Closed-walk bounds for the Γ-matrix Kitaev model on a partly bond-decorated ruby lattice, K = (2, 3)

Spins 3/2, each with five anticommuting Hermitian matrices Γ that square to 1, sit on the infinite ruby lattice with an extra site on each bond of one kind. Its 2D cell has twelve sites (A1 to A6, B1 to B6), and B2(1,0) is B2 shifted by (1,0) cells. Each cell's 18 bonds form two symmetry classes:
class 1, K₁ = 2: A1–A3, A1–A5, A2–A4, A2–A6, A3–A5, A4–A6 (original bonds, making triangles)
class 2, K₂ = 3: A1–B1, A1–B4, A2–B1, A2–B2, A3–B2(1,0), A3–B6, A4–B3, A4–B4(0,−1), A5–B3(1,0), A5–B5, A6–B5, A6–B6(0,−1) (making dodecagons)
A site uses a different Γ for each of its bonds in H = Σ K ΓᵢΓⱼ. Bound the ground-state energy per site, e, without assuming a flux sector.

Bounds are rounded outwards (lower ones down, upper ones up), and any percentage after “over” down. Gaps come from the printed bounds.

Kitaev's mapping turns H into free Majorana fermions with conserved bond signs uᵢⱼ = −uⱼᵢ = ±1. For the best signs, e = −⟨|ε|⟩/2, averaged over the eigenvalues ε of Mᵢⱼ = iKuᵢⱼ. Row sums show |ε| ≤ 10. The moments μₙ = ⟨εⁿ⟩ count closed walks, and odd loops cancel against their reverses. Let w₁, w₂ be the mean product of iu around these loops, from −1 (π flux) to 1:
w₁: A1–A5–B5–A6–A2–B1, three hexagons a cell
w₂: A1–A3–A5–B5–A6–A4–A2–B1, three octagons a cell
With ΣK² = 26 at A1 and 18 at B1,
  μ₂ = 22
  μ₄ = 822
  μ₆ = 35892 + 972w₁
  μ₈ = 1689606 + 124416w₁ + 5184w₂
  μ₁₀ = 83081052 + 10935000w₁ + 855360w₂

Cauchy–Schwarz gives e ≥ −√μ₂/2 ≥ −2.3453. An even polynomial that touches t = |ε| from above at 3 and 7 uses more:
  53361 + 9223t² − 137t⁴ + t⁶ − 42000t = (t − 3)²(t − 7)²(121 + 20t + t²) ≥ 0.
Averaging gives 42000⟨|ε|⟩ ≤ 179545 + 972w₁, which is at most 180517, at w₁ = 1. So e ≥ −180517/84000 > −2.1491.

For a trial sector, take u = 1 along each bond as listed, but −1 on A4–A6 and A1–B4, repeated in every cell. Then w₁ = 1 and w₂ = −1, and this sector has μ₄ = 822 and μ₆ = 36864. Hölder's inequality gives e ≤ −√(μ₂³/μ₄)/2 ≤ −1.7995, and polynomials under |ε| of degree 8, 12, 16, 20 and 60 give −1.9810, −2.0215, −2.0406, −2.0512 and −2.0769. An uncertified band sum is −2.0774.

Any even polynomial above |ε| on [0, 10] bounds e from below once every loop is given its worst flux. A linear program picks one of each degree, and Sturm's theorem checks it. The last two columns describe the uncertified optimum, and like the gap they use the loop relations.
degree | loop types | e ≥ | with loop relations | relative gap to −2.0769 | touches at t | w₁, w₂
2 | 0 | −2.3453 | −2.3453 | 13% | 4.7 | –
4 | 0 | −2.2542 | −2.2542 | 8.5% | 4.2, 10.0 | –
6 | 1 | −2.1485 | −2.1485 | 3.4% | 2.9, 6.9 | 1
8 | 2 | −2.1367 | −2.1367 | 2.9% | 2.7, 6.6, 10.0 | 1, −1
10 | 2 | −2.1054 | −2.1054 | 1.4% | 1.9, 5.0, 7.3 | 1, −1
12 | 5 | −2.1026 | −2.1014 | 1.2% | 1.8, 4.8, 7.3, 10.0 | 1, −1
14 | 7 | −2.0935 | −2.0902 | 0.64% | 1.4, 4.2, 6.2, 7.5 | 1, −1
16 | 18 | −2.0933 | −2.0887 | 0.57% | 1.4, 4.1, 6.0, 7.5, 10.0 | 1, −1
18 | 55 | −2.0931 | −2.0845 | 0.37% | 1.2, 3.6, 5.3, 6.8, 7.6 | 1, −1
20 | 122 | −2.0931 | −2.0836 | 0.32% | 1.2, 3.5, 5.1, 6.7, 7.5, 10.0 | 1, −1
The 4228 loop relations at degree 20 are among the linear inequalities that follow when two loops' signs fix that of a third.

The best lower bound is the table's entry for degree 20 with loop relations, from a separate polynomial that isn't printed. So −2.0836 ≤ e ≤ −2.0769. At degree 20 with the loop relations, w₁ ≤ 0.17 would force e ≥ −2.0768, so over 58% of those hexagons have zero flux. The 0.0067 between the bounds is too wide for this energy argument to fix the sign of w₂.